The occupation of π₆ in tetracyanoethylene from density matrices under an energy cap

Tetracyanoethylene, C₆N₄, has the SMILES N#CC(C#N)=C(C#N)C#N, whose order numbers its heavy atoms. It is held planar, with these (y, z) in Å and their images under y → −y and z → −z: N1 (−2.06, −2.20), C2 (−1.43, −1.22), C3 (−0.69, 0). Ĥ is the Coulomb Hamiltonian of 8 of its 10 valence π electrons (56 electrons in all are frozen) in 8 orbitals: π₂² π₃² π₄² π₅² of Hartree–Fock (RHF) in cc-pVDZ, and the lowest 4 of the 5 virtual π combinations closest to the STO-3G space. Its rounded integrals define a finite-basis problem, not the continuum one. Energies are in mEh, with totals counted from E(RHF) = −444.941 Eh. The Fock levels are π₂ −568, π₃ −539, π₄ −530, π₅ −434 (21% each on C3 and C6), π₆ −3 (28% each on C3 and C6), π₇ 238, π₈ 250 and π₉ 308. Percentages are uncertified weights of orbitals on atoms and, below, of vectors in excitations i → a of the RHF determinant (only the largest are listed).

ψ is the lowest of 468 ¹Ag states (in D₂h), and A is the occupation of π₆, the number of electrons in that orbital. Operators are projected on these states. Enclose ⟨A⟩ in ψ by semidefinite programs over the 316 elements of the one- and two-electron density matrices, given the electron number N, the spin S and an upper bound U on the energy. Bounds are rounded outwards. Widths are taken from the printed bounds; other table entries, intermediate steps and diagnostics use unrounded values.

The one-electron matrix of A has the rounded eigenvalues 0 (×7), 1. Filling the unrounded ones from either end with 4 pairs gives A₋ = 0 ≤ A ≤ A₊ = 2. Every state has ⟨O†O⟩ ≥ 0 for O ~ aa (D), a†a† (Q) and a†a (G), and ⟨O†O + OO†⟩ ≥ 0 for aaa (T1) and a†aa (T2). For O ~ a†a that keep its spin and spatial symmetry, the eigenstate ψ also obeys 4 Brillouin equations ⟨[Ĥ, O]⟩ = 0 (B) and, being the lowest, stability, ⟨[O†, [Ĥ, O]]⟩ ≥ 0 (St). So ⟨A⟩ lies between the extremes of A over all density matrices that pass these tests and have ⟨Ĥ⟩ ≤ U; no gap is needed. With U = −80.27, from full CI, verified dual solutions give these intervals, whose widths are in units of 0.0892, the distance from RHF's 0 to the uncertified true 0.0892:
conditions | largest block | seconds | energy ≥ | ⟨A⟩ | width
D and occupations ≤ 2 | 12 | 0.12 | −1796 | [A₋, A₊] | 22
DQ | 12 | 0.19 | −301 | [A₋, 1.57] | 18
DQG | 16 | 0.32 | −94 | [0.02, 0.29] | 3.0
DQG + B | 16 | 0.33 | −94 | [0.02, 0.29] | 3.0
DQG + T1 + T2 | 128 | 7.0 | −80.62 | [0.071, 0.112] | 0.46
DQG + T1 + T2 + B | 128 | 7.3 | −80.62 | [0.071, 0.112] | 0.46

B removes under 3% of the DQG width. It cannot raise the energy bound, since the relaxed set is closed under orbital rotations. T1 and T2 take the distance from that bound to U from 13.73 to 0.35, for which a square-root law predicts a width of 0.27×√(0.35/13.73) ≈ 0.043; it is 0.041. Keeping occupations between 0 and 2, DQG + B gives [0.01, 0.33] without D, [0.02, 0.31] without Q and [A₋, 1.57] without G.

On states of this N and S, with the squares O†O sorted by O's spin, the DQG certificates read, with rounded multipliers, A − 0.02 ⪰ 0.00173(U − Ĥ) + squares, whose mean in ψ includes 36% from singlet G, 27% from triplet G and 20% from triplet Q; and 0.29 − A ⪰ 0.00870(U − Ĥ) + squares, whose mean in ψ includes 42% from singlet G, 21% from singlet D and 20% from triplet G. DQG's extreme one-electron density matrices (uncertified) differ most in:
element | of A | at the minimum | in ψ | at the maximum
π₆ | 1 | 0.022 | 0.089 | 0.285
π₅ | 0 | 1.974 | 1.914 | 1.737
π₂–π₆ | 0 | 0.005 | 0.035 | 0.085
π₅–π₉ | 0 | 0.001 | 0.019 | 0.043
The minimum has |⟨[Ĥ, O]⟩| = 5.2 for the rotation of π₂ into π₆, and a violated doublet T2 condition, led by a†(π₂) a(π₂) a(π₇). The maximum has |⟨[Ĥ, O]⟩| = 20 for the rotation of π₂ into π₆, and a violated doublet T2 condition, led by a†(π₈) a(π₄) a(π₇).

Looser caps give these intervals, beside the extremes over genuine states under the same cap:
cap U | all ¹Ag states (uncertified) | DQG | DQG + B | DQG + B + St
none | – | [A₋, A₊] | [A₋, A₊] | [A₋, A₊]
0 (RHF) | [0.00, 0.67] | [A₋, 0.79] | [A₋, 0.78] | [A₋, 0.78]
−75.0 (CISD) | [0.03, 0.18] | [0.01, 0.33] | [0.01, 0.33] | [0.01, 0.33]
−80.27 (full CI) | [0.0866, 0.0917] | [0.02, 0.29] | [0.02, 0.29] | [0.02, 0.29]